Onsager's bound for 55 ions in an anisotropic harmonic trap

55 classical point ions move in three dimensions: 30 of kind A (charge q = 1) and 25 of kind B (charge q = 2). A pair at distance r has the energy qq′/r, and the trap gives each particle q(2x² + 3y² + 3z²)/2. Enclose the lowest energy E₀.

Bounds are rounded outwards (lower ones down, upper ones up), and the balanced spring constants down. Gaps come from the printed bounds.

Onsager's idea is to smear each charge over a ball of radius a. By Newton's theorem that can only lower the repulsions, and it adds the self-energy 3q²/(5a). The result is a charged fluid, whose energy is convex in its density, so it can't lie below the fluid's equilibrium.

The fluid. A uniform ellipsoid with charge Q = 80 cancels the trap if its semi-axes have the product 3Q/8 = 30 and its depolarizing factors are 1/4, 3/8 and 3/8. The semi-axes X, Y, Z = 3.87534, 2.78232, 2.78232 balance spring constants of 1.99998, 2.99998, 2.99998, just below the true ones, which keeps the bound valid. Its energy is 0.9Q² R_F(X², Y², Z²) = 5760 × 0.318683 ≈ 1835.61, with Carlson's elliptic integral.

Smearing also raises a particle's trap energy by (4/5)qa². The two costs are least at a³ = (3/8)q, when the ball has the fluid's density, and then total 0.9q²/a. The table uses the unrounded a.
kind | a | cost each | cost in all
A | 0.7211 | 1.24805 | 37.44
B | 0.9086 | 3.96231 | 99.06
Subtracting 136.50 gives E₀ ≥ 1699.11.

The best of 300 numerical descents gives 1699.11 ≤ E₀ ≤ 1700.95. Smearing adds 11.37 to each of its second moments Σqx², which the table compares with the fluid's.
axis | fluid's edge | farthest particle | fluid's moment | crystal's | smeared crystal's
x | 3.88 | 3.35 | 240.3 | 228.7 | 240.1
y | 2.78 | 2.20 | 123.9 | 112.9 | 124.3
z | 2.78 | 2.25 | 123.9 | 112.7 | 124.1

Overlapping balls account for 13.7% of the gap (uncertified, from unrounded values): 41 AA pairs within 1.44, the closest at 1.15 (1.7%); 105 AB pairs within 1.63, the closest at 1.28 (6.9%) and 60 BB pairs within 1.82, the closest at 1.49 (5.1%). The rest is the smeared crystal's energy above the fluid's. Relative to the correlation energy, 134.7, by which the crystal undercuts the 1835.61 of the fluid, the gap is 1.4%. Other shapes, each at its best size, do no better:
smearing | lower bound | gap
hollow spheres | 1692.29 | 6.4%
Gaussian clouds | 1694.48 | 4.8%
balls of one radius, 0.848 | 1697.60 | 2.5%

By the virial theorem the trap holds a third of E₀, so in any ground state its energy is between 566.37 and 566.99.